Exactly solvable pieces for the spin-3/2 Heisenberg model on the rhombohedral lattice, J = (1, 2/3)

Spins 3/2 sit on the infinite rhombohedral lattice (triangular layers in ABC stacking). Its 3D cell has one site (A), and A(1,−1,0) is A shifted by (1,−1,0) cells. Each cell's six bonds form two symmetry classes:
class 1, J₁ = 1: A–A(1,−1,0), A–A(1,0,1), A–A(0,1,1) (in a layer, making sheets)
class 2, J₂ = 2/3: A–A(1,0,0), A–A(0,1,0), A–A(0,0,1) (between layers, making a connected net)
H = Σ J Sᵢ·Sⱼ counts each bond once, with ħ = 1. Bound the ground-state energy per site, e.

Decimal bounds are rounded outwards (lower ones down, upper ones up). Gaps and percentages come from the printed numbers.

Let cₖ be the mean of ⟨S·S⟩ over class k. The classes have 3 and 3 bonds per site, so e = 3c₁ + 2c₂. An operator inequality on a small piece, averaged over its symmetry copies, constrains c₁ and c₂ in any state. Minimizing e under such constraints gives a lower bound. A piece's sites are numbered as listed, and a sum of spins shares its letter with its quantum number.

Single bonds allow −15/4 ≤ c₁, c₂ ≤ 9/4, so e ≥ −75/4, with the optimum c = (−15/4, −15/4).

Stars.
(a) On the six-arm star {A, A(1,−1,0), A(−1,1,0), A(1,0,1), A(−1,0,−1), A(0,1,1), A(0,−1,−1)}, K = S₂+…+S₇ and T = S₁+K give S₁·K = (1/2)T(T+1) − (1/2)K(K+1) − 15/8, with minimum −15 at (K, T) = (9, 15/2) (next −27/2 at (8, 13/2), then −12 at (7, 11/2)). Its six bonds of class 1 give 6c₁ ≥ −15, which the last optimum's −45/2 violates.
(b) On the twelve-arm star {A, A(1,0,0), A(−1,0,0), A(0,1,0), A(0,−1,0), A(0,0,1), A(0,0,−1), A(1,−1,0), A(−1,1,0), A(1,0,1), A(−1,0,−1), A(0,1,1), A(0,−1,−1)}, K = S₂+…+S₁₃ and T = S₁+K give S₁·K = (1/2)T(T+1) − (1/2)K(K+1) − 15/8, with minimum −57/2 at (K, T) = (18, 33/2) (next −27 at (17, 31/2), then −51/2 at (16, 29/2)). Its six class-1 and six class-2 bonds give 6c₁ + 6c₂ ≥ −57/2, which the last optimum's −45 violates.
By (a) and (b), e = (1/6)(6c₁) + (1/3)(6c₁ + 6c₂) ≥ −5/2 − 19/2 = −12, now at c = (−5/2, −9/4).

Simplices.
(c) On the triangle {A, A(1,−1,0), A(0,−1,−1)}, T = S₁+S₂+S₃ gives S₁·S₂ + S₁·S₃ + S₂·S₃ = (1/2)T(T+1) − 45/8, with minimum −21/4 at T = 1/2 (next −15/4 at 3/2, then −5/4 at 5/2). Its three bonds of class 1 give 3c₁ ≥ −21/4, which the last optimum's −15/2 violates.
(d) On the tetrahedron {A, A(1,0,0), A(0,1,0), A(0,0,−1)}, T = S₁+S₂+S₃+S₄ gives S₁·S₂ + S₁·S₃ + S₁·S₄ + S₂·S₃ + S₂·S₄ + S₃·S₄ = (1/2)T(T+1) − 15/2, with minimum −15/2 at T = 0 (next −13/2 at 1, then −9/2 at 2). Its bonds 2–3, 2–4, 3–4 (class 1) and 1–2, 1–3, 1–4 (class 2) give 3c₁ + 3c₂ ≥ −15/2, which the last optimum's −57/4 violates.
By (c) and (d), e = (1/3)(3c₁) + (2/3)(3c₁ + 3c₂) ≥ −7/4 − 5 = −27/4, now at c = (−7/4, −3/4).

Complete multipartite pieces gain nothing, as c = (−7/4, −3/4) still satisfies all 5 inequalities kept for these pieces, which aren't listed here.

Pieces with weighted inner bonds.
(e) On the 7-site piece {A, A(1,0,0), A(0,1,0), A(0,0,−1), A(−1,0,0), A(0,−1,0), A(0,0,1)}, K = S₂+S₃+S₄, L = S₅+S₆+S₇, M = K+L and T = S₁+M give S₁·M + S₅·S₆ + S₅·S₇ + S₆·S₇ + S₂·S₃ + S₂·S₄ + S₃·S₄ = (1/2)T(T+1) − (1/2)M(M+1) + (1/2)L(L+1) + (1/2)K(K+1) − 105/8, with minimum −27/2 at (K, L, M, T) = (1/2, 3/2, 2, 1/2) and (3/2, 3/2, 3, 3/2) (next −13 at (1/2, 1/2, 1, 1/2)), up to swapping like groups of sites. Its six class-1 and six class-2 bonds give 6c₁ + 6c₂ ≥ −27/2, which the last optimum's −15 violates.
(f) On the three-triangle windmill {A, A(1,−1,0), A(1,0,1), A(−1,1,0), A(0,1,1), A(−1,0,−1), A(0,−1,−1)}, K = S₂+S₃, L = S₄+S₅, M = S₆+S₇, N = K+L+M and T = S₁+N give 4S₁·N + 3S₆·S₇ + 3S₄·S₅ + 3S₂·S₃ = 2T(T+1) − 2N(N+1) + (3/2)M(M+1) + (3/2)L(L+1) + (3/2)K(K+1) − 165/4, with minimum −195/4 at (K, L, M, N, T) = (1, 1, 1, 3, 3/2), (1, 1, 2, 4, 5/2), (1, 2, 2, 5, 7/2) and (2, 2, 2, 6, 9/2) (next −183/4), up to swapping like groups of sites. Its nine bonds of class 1, counted with their weights, give 33c₁ ≥ −195/4, which the last optimum's −231/4 violates.
By (e) and (f), e = (1/3)(6c₁ + 6c₂) + (1/33)(33c₁) ≥ −9/2 − 65/44 = −263/44, now at c = (−65/44, −17/22).

Trial states give upper bounds.
Point the spins in a plane, and turn them by 0°, 150° and 150° per cell along the three axes. Then c₁ = (3/4)cos 60° + (3/2)cos 150° and c₂ = (3/4)cos 0° + (3/2)cos 150°, so e ≤ −3.8701.
Put A up, reversing with each step along the second or third axis. Then 2 of 3 and 2 of 3 bonds are antiparallel, so c = (−3/4, −3/4) and e ≤ −15/4 = −3.75.
On each antiparallel bond, with i up and j down, now apply exp(−2iθ SˣᵢSʸⱼ), and write s = sin θ, u = cos θ. These gates commute, and a partner of spin S shortens a site's mean spin by u^(2S). Summing 2S over a site's partners gives m = 24. With g = uᵐ⁻¹, a gated bond's ⟨S·S⟩ is multiplied by gᵢgⱼ + s(gᵢ + gⱼ), and any other's by u^(2S) for each partner that its ends don't share:
  c₁ = (3/4)u²⁴ − (3/2)u⁴⁶ − 3su²³
  c₂ = (3/4)u²⁴ − (3/2)u⁴⁶ − 3su²³
At s = 0.06, c ≈ (−0.83505, −0.83505) and e ≤ −4.1752.

Each row keeps the pieces above it, except in the last column. Gaps run from the exact fractions above to the −4.1752 of the gated state, relative to its magnitude.
pieces added | inequalities kept for these pieces (the strongest for each left side) | e ≥ | gap | e ≥ from these and single bonds
single bonds | 4 | −18.7500 | 349% | −18.7500
stars | 7 | −12.0000 | 187% | −12.0000
simplices | 3 | −6.7500 | 62% | −6.7500
complete multipartite pieces | 5 | −6.7500 | 62% | −9.7500
pieces with weighted inner bonds | 226 | −5.9773 | 43% | −5.9773
The last column also rests on:
  4c₁ ≥ −12, from equal weights on the square {A, A(1,−1,0), A(1,0,1), A(0,−1,−1)} (opposite corners first)
  4c₁ + 4c₂ ≥ −27/2, from equal weights on the square pyramid {A(1,0,0), A, A(1,1,1), A(0,1,0), A(1,0,1)}
  for complete multipartite pieces, e = (1/4)(4c₁) + (1/2)(4c₁ + 4c₂) ≥ −3 − 27/4 = −39/4
Of the inequalities kept in all rows together, 233 aren't printed above, as no bound in the table needs them.

So −5.9773 ≤ e ≤ −4.1752. The gated state leaves slack 3.4794 in (e) and 21.1934 in (f). Multiplied by 1/3 and 1/33, that is 64% and 36% of the gap of 1.8021. With e ≤ −4.1752, single bonds and the lettered inequalities force −1.478 ≤ c₁ ≤ 0.325; −2.575 ≤ c₂ ≤ 0.129.

Varying J₂ alone also uses:
  18c₁ + 30c₂ ≥ −105/2, from weights 5 (1–2, 1–3, 1–4, 1–5, 1–6, 1–7) and 3 (2–3, 2–4, 3–4, 5–6, 5–7, 6–7) on the 7-site piece {A, A(1,0,0), A(0,1,0), A(0,0,−1), A(−1,0,0), A(0,−1,0), A(0,0,1)}
  18c₁ + 42c₂ ≥ −141/2, from weights 7 (1–2, 1–3, 1–4, 1–5, 1–6, 1–7) and 3 (2–3, 2–4, 3–4, 5–6, 5–7, 6–7) on the 7-site piece {A, A(1,0,0), A(0,1,0), A(0,0,−1), A(−1,0,0), A(0,−1,0), A(0,0,1)}
The bound is then a broken line:
J₂ | optimal c | e ≥
0 to 1 | (−65/44, −17/22) | −195/44 − (51/22)J₂
1 to 5/3 | (−5/4, −1) | −15/4 − 3J₂
5/3 to 2 | (−5/12, −3/2) | −5/4 − (9/2)J₂